A Delsarte–Yudin test of the cross-polytope in 8 dimensions as a ground state of 1/r⁴ on S⁷

N = 16 classical particles lie on the unit sphere in ℝ⁸, and r is the chord between two. The energy E sums 1/r⁴ over all 120 pairs, and E₀ is its minimum. The candidate is the vectors in ℝ⁸ with 1 entry ±1 and any others 0, normalized.

The bounds from lower degrees are rounded down.

A vector that shares j nonzero positions with a given one, i of them with the opposite sign, can be chosen in C(1, j) C(j, i) C(7, 1 − j) 2^(1 − j) ways, and the inner product is j − 2i.

With t = x·y = 1 − r²/2, a pair has f(t) = 1/(2 − 2t)². The zonal polynomials of S⁷ are P₁ = t, P₂ = (8t² − 1)/7, P₃ = (10t³ − 3t)/7, P₄ = (40t⁴ − 20t² + 1)/21, … Decimals are calculated from unrounded values, and then rounded.
t | partners n | f | P₂ | P₃ | P₄
−1 | 1 | 1/16 | 1 | −1 | 1
0 | 14 | 1/4 | −1/7 | 0 | 1/21
So E/N = ½ Σ n f = 57/32. The candidate's structure factors S_k = 1 + Σ n P_k are S₁ = 0, S₂ = 0, S₃ = 0, S₄ = 8/3, so it's a 3-design. Any configuration's S_k are sums of squares, and for h = Σ c_k P_k,
2E/N = 16c₀ − h(1) + Σ n (f − h) + Σ_(k≥1) c_k S_k.
A bound needs h ≤ f and c₁, c₂, … ≥ 0.

Equality needs h to touch f at each of the candidate's values of t, tangentially except at −1. That takes degree 2, which the design's strength covers. The divided differences of f at −1, 0, 0 are
order 0: 1/16, 1/4, 1/4
order 1: 3/16, 1/2
order 2: 5/16
Newton's products expand as
t + 1 = 1 + P₁
(t + 1)t = 1/8 + P₁ + (7/8) P₂
So h = 37/128 + (1/2) P₁ + (35/128) P₂. The slack f − h = (1/16)(t + 1)t²(7 − 5t)/(1 − t)² is nonnegative on [−1, 1).

Hence E₀/N ≥ (16c₀ − h(1))/2 = (16 × 37/128 − 17/16)/2. Both slack sums vanish exactly on the candidate, so it is a ground state, and E₀/N = 1.78125 exactly. Newton's products have no negative coefficient on P₁, P₂, …, so the proof works for every f with nonnegative derivatives: the candidate is universally optimal in Cohn and Kumar's sense.

Lower degrees give 1.64 (degree 1, contacts at −0.067).